Stretching zero-point energy of 3-silylpyrrole

Consider the 7 bonds to hydrogen of 3-silylpyrrole (SMILES [SiH3]c1cc[nH]c1), leaving out all other motion: 1 and 2 are Si–H (1.496 Å, a = 1.47 Å⁻¹); 3 is Si–H (1.493 Å, a = 1.46 Å⁻¹); 4 is C–H (1.089 Å, a = 1.89 Å⁻¹); 5 is N–H (1.012 Å, a = 2.12 Å⁻¹); 6 is C–H (1.088 Å, a = 1.9 Å⁻¹); 7 is C–H (1.089 Å, a = 1.9 Å⁻¹). With Δrᵢ a bond's extension and aᵢ its Morse parameter, let xᵢ = aᵢΔrᵢ ∈ ℝ, pᵢ = −i∂/∂xᵢ and yᵢ = 1 − exp(−xᵢ). Wilson's kinetic matrix and B3LYP/def2-SVP force constants, rounded and without couplings under 0.4%, give symmetric matrices g and f. In cm⁻¹, H = p·gp + y·fy, with

p·gp = 37.4(p₁² + p₂²) + 36.9p₃² + 64.8p₄² + 80.6p₅² + 65.5(p₆² + p₇²) − 0.76p₁p₂ − 0.81(p₁p₃ + p₂p₃),
y·fy = 32500(y₁² + y₂²) + 33500y₃² + 40800y₄² + 41600y₅² + 40600y₆² + 40200y₇² + 900y₁y₂ + 730(y₁y₃ + y₂y₃).

Bound its lowest eigenvalue E. All claims are about this model, not about experiment.

Bounds, including any figure marked "at least", are rounded outwards (lower ones down, upper ones up); within lower bounds, ε and d·η/2 are rounded up, and the bonds' energies down. The percentages below come from the printed numbers.

Uncoupled, each bond would be a Morse oscillator with energy √(gᵢᵢfᵢᵢ) − gᵢᵢ/4, in all 2·1093.1472 + 1102.5978 + 1609.7889 + 1810.9590 + 1614.3610 + 1606.3080 = 9930.3091. Since |2gᵢⱼpᵢpⱼ| ≤ ε(gᵢᵢpᵢ² + gⱼⱼpⱼ²) for ε = |gᵢⱼ|/√(gᵢᵢgⱼⱼ), and likewise for f, paying for the cross terms leaves the shares (0.978, 0.978, 0.978, 1, 1, 1, 1) of the gᵢᵢ and (0.974, 0.974, 0.976, 1, 1, 1, 1) of the fᵢᵢ. So E ≥ 2·1066.89 + 1077.22 + 1609.78 + 1810.95 + 1614.36 + 1606.3 = 9852.39, and with one quantum in bond 1 the next level is at least 11931.3.

Completing a square with any vector field F(x) gives p·gp ≥ div F − F·g⁻¹F. Take F = N(y − η) for a matrix N with diagonal d, so that div F = Σdᵢ(1 − yᵢ), and put η = f⁻¹d/2. What remains is a quadratic form, and

E ≥ tr N − d·η/2 whenever f − Nᵀg⁻¹N ⪰ 0.

For N = diag(1100.3, 1100.3, 1111.6, 1625.9, 1831, 1630.7, 1622.6) that matrix has the pivots 122, 9.80, 5.34, 4.46, 4.95, 1.79, 4.11, and E ≥ 10022.4 − 96.29. The choice N = √(gf) makes the matrix vanish. Its trace is half the sum of the harmonic frequencies 2200.8, 2208.6, 2223.4, 3245.4, 3252.0, 3261.5, 3662.2, which before their rounding is at least 10026.9083. It has d = (1102.35, 1102.35, 1111.69, 1625.99, 1831.11, 1630.74, 1622.68) and η = (0.0165, 0.0165, 0.0162, 0.0199, 0.0220, 0.0201, 0.0202), whose unrounded values give d·η/2 ≤ 96.3639.

From above, take the product of exp(−bᵢ(1 − mᵢ)xᵢ + bᵢyᵢ), with b = (29.48, 29.48, 30.13, 25.09, 22.72, 24.9, 24.77) and means ⟨y⟩ = m = (0.0166, 0.0166, 0.0162, 0.0199, 0.022, 0.0201, 0.0202). Its energy is 4917.269 (kinetic) + 4917.253 (variances) + 96.441 (m·fm). Ritz's method multiplies it by polynomials in y. Each distance below is to the best opposite bound, 9930.546904 or 9930.546905, relative to the anharmonic correction 96.3639.

method | bound | distance | time
N diagonal | ≥ 9926.11 | 4.6% | 30 ms
N on bonds that meet (13 entries) | ≥ 9930.5444 | 0.0026% | 30 ms
N full (49 entries) | ≥ 9930.5444 | 0.0026% | 10 ms
degree 0 (1 function) | ≤ 9930.97 | 0.44% | 30 ms
degree 2 (36 functions) | ≤ 9930.5517 | 0.0050% | 40 ms
degree 4 (330 functions) | ≤ 9930.546910 | 6.2×10⁻⁶% | 50 ms
degree 6 (1716 functions) | ≤ 9930.546905 | 1.0×10⁻⁶% | 80 ms

Temple's inequality, with the variance 0.0001374 at degree 6 and the next level's bound 11931.3, gives E ≥ 9930.546904. That beats the full N. So 9930.546904 ≤ E ≤ 9930.546905 for 3-silylpyrrole, and the uncoupled value is too low by at least 0.23.

Forcing some entries of N to zero, and maximizing its trace again, shows what the 5 kinds of pair with the largest |NᵢⱼNⱼᵢ| are worth; the loss is the fall in the lower bound. Couplings are relative to the geometric mean of the diagonal, and the correlation of the y's is the Ritz state's.

pairs | bonds | in g | in f | correlation | loss
(1,2) | Si–H, Si–H | −0.010 | 0.014 | −0.012 | 3.7
(1,3) (2,3) | Si–H, Si–H | −0.011 | 0.011 | −0.011 | <0.3
(1,4) (2,4) | Si–H, C–H | 0 | 0 | 0.000 | <0.3
(1,5) (2,5) | Si–H, N–H | 0 | 0 | 0.000 | <0.3
(1,6) (2,6) | Si–H, C–H | 0 | 0 | 0.000 | <0.3

For other masses, recalculate the full N, and the Ritz value at degree 6 with b and m adapted to the new g. A deuteron on bond 1 makes g₁₁ = 19.34 and 9625.1982 ≤ E ≤ 9625.2006. A deuteron on bond 3 makes g₃₃ = 19.09 and 9622.7061 ≤ E ≤ 9622.7086. A deuteron on bond 4 makes g₄₄ = 34.95 and 9506.1537 ≤ E ≤ 9506.1562. A deuteron on bond 5 makes g₅₅ = 43.04 and 9446.9077 ≤ E ≤ 9446.9102. A deuteron on bond 6 makes g₆₆ = 35.33 and 9505.0145 ≤ E ≤ 9505.0170. A deuteron on bond 7 makes g₇₇ = 35.33 and 9507.1531 ≤ E ≤ 9507.1556. In this model deuterium therefore prefers bond 5 (N–H), by at least 58 cm⁻¹.

Gaps and ratios use the printed bounds unless stated. Intermediate decimals and uncertified values are each rounded from full precision. The final lower bound is from Temple's inequality.